TM gap above band 2 of a square photonic crystal of round rods, with plane group p4mm

Light in the plane of an infinite crystal obeys −∇²E = (2πν)² εE, for the field perpendicular to the plane, where ν is 1 over the vacuum wavelength. The cell is spanned by perpendicular vectors of length 1. With centres in fractional coordinates, ε = 16 in discs of radius 0.13 centred at (0, 1/2) and (1/2, 0); ε = 16 in a disc of radius 0.06 centred at (0, 0); and ε = 2 elsewhere. Bound max ν₂(k) and min ν₃(k) over the Brillouin zone.

Bounds, including that on |k|, are rounded outwards (lower ones down, upper ones up). So are the percentages that bound gap/midgap, which come from the printed bounds on ν.

Wave vectors are listed in the reciprocal basis, so exp(2πi G·r) is periodic for integers G = (h, j), and |G|² = h² + j². The discs fill f = 2×π×0.13² ≈ 0.1062 and π×0.06² ≈ 0.01131 of the cell. So ε has mean 3.645 and Fourier coefficients 14 × Σ f F S, where F = 2J₁(x)/x at x = 2π|G| × radius, and S is the mean of exp(−2πi G·r) over the centres. These are the first few, with each entry calculated from unrounded values:

G | G² | x | F | S | coefficient
(1, 0) | 1 | 0.82, 0.38 | 0.919, 0.982 | 0, 1 | 0.156
(1, 1) | 2 | 1.16, 0.53 | 0.842, 0.965 | −1, 1 | −1.099
(2, 0) | 4 | 1.63, 0.75 | 0.702, 0.931 | 1, 1 | 1.190
(2, 1) | 5 | 1.83, 0.84 | 0.637, 0.914 | 0, 1 | 0.145
(2, 2) | 8 | 2.31, 1.07 | 0.466, 0.864 | 1, 1 | 0.829
(3, 0) | 9 | 2.45, 1.13 | 0.415, 0.848 | 0, 1 | 0.134
(3, 1) | 10 | 2.58, 1.19 | 0.368, 0.833 | −1, 1 | −0.416

Write [g] for a function's matrix in the kept plane waves. Ritz's method, with [ε], gives upper bounds. By Cauchy–Schwarz, multiplication by a positive g is at least the operator that is [1/g]⁻¹ on those waves and 0 on the rest. Apply that to g = c − ε, with a constant c > 16. The omitted waves then decouple and see ε = c. So replacing [ε] by c − [1/g]⁻¹ gives lower bounds, so long as each omitted wave has |k + G|² ≥ cν².

For example, at k = (1/2, 0) keep the two waves with |k + G|² = 0.25, the next having 1.25. The better standing wave puts 0.1175 + 0.0111 of its square in the discs, so ν₁² ≤ 0.25/(0.1286×16 + 0.8714×2), or ν₁ ≤ 0.257. For ν = 0.213, c ≈ 27.55, and the replacement's larger eigenvalue is c − 1/(0.1286×0.086580 + 0.8714×0.039139) ≈ 5.446, at most |k|²/ν² ≈ 5.510. So ν₁ ≥ 0.213 there.

Symmetry and time reversal leave 1/8 of the zone, a triangle with corners Γ = (0, 0), X = (1/2, 0) and M = (1/2, 1/2). There |k| ≤ 0.7072, so c = (least omitted |G| − 0.7072)²/0.56², rounded down, serves up to ν = 0.56. Where a coarse search puts the edges:

waves | next G² | c | ν₂ at Γ | ν₃ at M | time
13 | 5 | 7.45 | ≤ 0.378, no lower bound | ≤ 0.416, no lower bound | 4 ms
45 | 16 | 34.5 | [0.3449, 0.3541] | [0.385, 0.409] | 10 ms
137 | 45 | 114 | [0.3521, 0.3537] | [0.4038, 0.4063] | 42 ms
349 | 113 | 313 | [0.35318, 0.35352] | [0.40545, 0.40597] | 0.4 s

With 349 waves, the symmetry points and corners have:

k | vacuum ν² | ν₂ | ν₃
Γ | 0, 1 (×4) | [0.353, 0.354] | [0.521, 0.523]
X | 1/4 (×2), 5/4 (×4) | [0.250, 0.252] | [0.481, 0.482]
M | 1/2 (×4) | [0.299, 0.301] | [0.405, 0.406]

The quadratic form is convex in k. So on a triangle, the top Ritz value in the centre's two lowest states is greatest at a corner, and bounds ν₂ from above. Five triangles give ν₂ ≤ 0.3576:

corners | its ν there
Γ, (1/8, 0), (1/8, 1/8) | 0.3576, 0.3502, 0.3481
(1/8, 0), (1/4, 0), (1/8, 1/8) | 0.3499, 0.3358, 0.3491
(1/8, 1/8), (1/4, 0), (1/4, 1/4) | 0.3487, 0.3381, 0.3300
(1/4, 0), X, (1/4, 1/4) | 0.3347, 0.2677, 0.3449
(1/4, 1/4), X, M | 0.3445, 0.2714, 0.3381

For ν₃, take the lower-bound form, replace it by its tangent in k at the centre, and add a large penalty, of rank two, on its own two lowest states there. The least eigenvalue is then at most ν₃², and concave in k, so it's least at a corner. Five triangles give ν₃ ≥ 0.3969:

corners | its ν there
Γ, X, (1/4, 1/4) | 0.5066, 0.4489, 0.4507
(1/4, 1/4), X, (1/2, 1/4) | 0.4385, 0.4714, 0.4405
(1/4, 1/4), (1/2, 1/4), (3/8, 3/8) | 0.4548, 0.4340, 0.4217
(3/8, 3/8), (1/2, 1/4), (1/2, 3/8) | 0.4179, 0.4408, 0.4164
(3/8, 3/8), (1/2, 3/8), M | 0.4210, 0.4152, 0.3969

Now bisect the worst cell repeatedly, each half keeping its parent's bound if that is better.

triangles | max ν₂ ≤ | min ν₃ ≥ | gap/midgap ≥ | time
1 + 1 | 0.4092 | 0.3288 | not proved | 0.1 s
5 + 5 | 0.3576 | 0.3969 | 10.4% | 0.6 s
20 + 20 | 0.3536 | 0.4054 | 13.6% | 2.6 s

So 0.3536 < ν < 0.4054 has no TM mode. Conversely ν₂ ≥ 0.35318 at Γ and ν₃ ≤ 0.40597 at M, which encloses both edges and limits the ratio to 14.0%. Before rounding, the cutoff's uncertainty in those two levels makes up nearly all of the enclosures' combined width. Those two Ritz states hold 89% and 44% of their electric energy where ε = 16.

TE modes fill this gap: band 2 runs from below 0.325 at X to above 0.559 at Γ.

With 145 waves and other sizes:

radius | max ν₂ | min ν₃
0.115, 0.045 | [0.374, 0.378] | [0.436, 0.441]
0.125, 0.055 | [0.358, 0.361] | [0.413, 0.418]
0.135, 0.065 | [0.344, 0.347] | [0.391, 0.395]
0.145, 0.075 | [0.332, 0.335] | [0.369, 0.373]

Raising ε anywhere lowers every frequency, so 0.361 < ν < 0.391 stays free of TM modes even if each radius errs independently by up to 0.005.